Freezing one spin at a time: a lower bound for an acyclic C₁₄H₁₆ dianion in the Hubbard model

The neutral parent is C₁₄H₁₆, with the SMILES C=CC=CC(C=C)=CC=CC(=C)C=C. Its 14 carbons, numbered in that order, have one π orbital each, and the 13 bonds are 1–2–…–7, 8–9–10–11–12, 13–14, 5–8 and 11–13. The Hamiltonian is H = −Σ tᵢⱼhᵢⱼ + U Σ nᵢ↑nᵢ↓, where hᵢⱼ = Σσ (c†ᵢσ cⱼσ + h.c.) hops along a bond. The hopping tᵢⱼ is 0.9 on 2–3, 4–5, 5–6, 8–9, 10–11 and 11–13, and 1.1 on the other bonds, with U = 1.

We bound E₀, the lowest energy of this finite lattice model with 16 π electrons, from below using only 14×14 matrices.

Bounds are rounded outwards (lower ones down, upper ones up), unless marked “about”. Gaps and percentages come from the printed numbers.

The Hückel levels are ±2.077, ±1.885, ±1.546, ±1.242, ±0.903, ±0.757 and ±0.380, so 16 free electrons close a shell below a gap of 0.377. Minimizing the one-body part and the interaction separately gives about −14.82. From above, the best determinant found gives −12.2147 and a matrix-product state of bond dimension 200 gives E₀ ≤ −12.4677, a correlation energy of 0.2530.

Every multiplet has a state with eight electrons of each spin. Write H = H↑ + H↓, where H↑ has the up spins' one-body terms and half of the interaction. The down electrons don't move in H↑ (a Falicov–Kimball model), so its minimum is found by freezing them on eight atoms, raising those by 0.5, and filling the lowest eight levels. H↓ has the same minimum. There are 3,003 patterns, and all were bounded in interval arithmetic in 0.3 s. These are the lowest eight and the highest two. A bond is cut if just one of its ends holds a frozen electron.

frozen on | equivalent patterns | bonds cut | moving electrons there | energy ≥
{2, 4, 5, 6, 9, 11, 13, 14} | 1 | 9 | 3.77 | −6.4022
{1, 2, 4, 6, 9, 11, 13, 14} | 1 | 9 | 3.80 | −6.3994
{2, 4, 6, 7, 9, 11, 13, 14} | 1 | 9 | 3.81 | −6.3967
{2, 3, 4, 6, 9, 11, 13, 14} | 1 | 8 | 3.79 | −6.3944
{2, 4, 6, 8, 9, 11, 13, 14} | 1 | 10 | 3.81 | −6.3877
{2, 4, 6, 9, 11, 12, 13, 14} | 1 | 9 | 3.81 | −6.3860
{2, 4, 6, 9, 10, 11, 13, 14} | 1 | 8 | 3.82 | −6.3810
{2, 5, 6, 7, 9, 11, 13, 14} | 1 | 8 | 3.82 | −6.3743
{1, 3, 4, 5, 8, 9, 10, 12} | 1 | 5 | 4.44 | −6.0788
{1, 3, 5, 7, 8, 9, 10, 12} | 1 | 8 | 4.40 | −6.0773

With {2, 4, 5, 6, 9, 11, 13, 14} frozen, the filled levels are −1.773, −1.563, −1.294, −0.936, −0.648, −0.461, −0.266 and 0.540, and the next is 1.084. Before rounding, the filled levels add up to the table's first energy, so E₀ ≥ 2×(−6.4022) = −12.8044. That closes 86% of the distance from −14.82 to the upper bound and leaves 133% of the correlation energy.

Nothing yet makes the frozen and the moving electrons share one density, as the two spins do at Sᶻ = 0 in any multiplet. Adding Σ wᵢ(nᵢ↑ − nᵢ↓) to H↑ and subtracting it from H↓ leaves H unchanged, and keeps the halves mirror images. A moving electron now pays wᵢ and a frozen one −wᵢ. The table gives densities per spin and atom for the pattern above, each rounded on its own, and tuned values of w, with w₁ = 0.

atom | frozen | moving | trial state | w
1 | 0 | 0.70 | 0.58 | 0
2 | 1 | 0.42 | 0.53 | −0.04
3 | 0 | 0.69 | 0.60 | 0
4 | 1 | 0.47 | 0.56 | −0.03
5 | 1 | 0.57 | 0.60 | −0.01
6 | 1 | 0.44 | 0.52 | −0.04
7 | 0 | 0.70 | 0.58 | −0.01
8 | 0 | 0.71 | 0.62 | 0.02
9 | 1 | 0.46 | 0.57 | −0.02
10 | 0 | 0.71 | 0.63 | 0.01
11 | 1 | 0.43 | 0.54 | −0.04
12 | 0 | 0.72 | 0.63 | 0.04
13 | 1 | 0.51 | 0.51 | −0.04
14 | 1 | 0.47 | 0.52 | −0.03

lowest patterns now | bonds cut | filled levels' sum ≥ | Σw over the pattern | energy ≥
{2, 5, 7, 9, 10, 12, 13, 14} | 10 | −6.3808 | −0.1 | −6.2808
{2, 5, 7, 8, 9, 10, 12, 13} | 9 | −6.3296 | −0.05 | −6.2796
{1, 3, 4, 5, 7, 8, 10, 13} | 9 | −6.3394 | −0.06 | −6.2794
{2, 5, 7, 9, 10, 11, 12, 14} | 9 | −6.3787 | −0.1 | −6.2787
{1, 3, 4, 6, 7, 8, 10, 13} | 10 | −6.3682 | −0.09 | −6.2782
{2, 5, 6, 7, 9, 10, 12, 13} | 9 | −6.3876 | −0.11 | −6.2776

So E₀ ≥ 2×(−6.2808) = −12.5616, and the gap shrinks by 72%, to 37% of the correlation energy. For other U and electron numbers N the same steps give:

U | N | a lowest pattern at w = 0 | bonds cut | E₀ ≥ | with tuned w | E₀ ≤ (determinant)
−4 | 16 | {1, 3, 5, 7, 8, 10, 12, 13} | 12 | −40.610 | −40.317 | −37.824
0.5 | 16 | {1, 2, 4, 6, 9, 11, 13, 14} | 9 | −14.751 | −14.611 | −14.514
2 | 16 | {2, 4, 5, 6, 9, 11, 13, 14} | 9 | −9.241 | −8.903 | −7.637
4 | 16 | {2, 4, 5, 6, 9, 11, 13, 14} | 9 | −3.103 | −2.663 | 0.113
8 | 16 | {2, 4, 5, 6, 8, 9, 10, 11} | 6 | 6.845 | 7.417 | 10.691
16 | 16 | {2, 4, 5, 6, 8, 9, 10, 11} | 6 | 24.053 | 24.596 | 27.710
1 | 14 | {2, 4, 6, 8, 10, 12, 13} | 13 | −14.529 | −14.529 | −14.077
1 | 18 | {2, 4, 5, 6, 7, 9, 10, 11, 13} | 7 | −10.125 | −9.873 | −9.466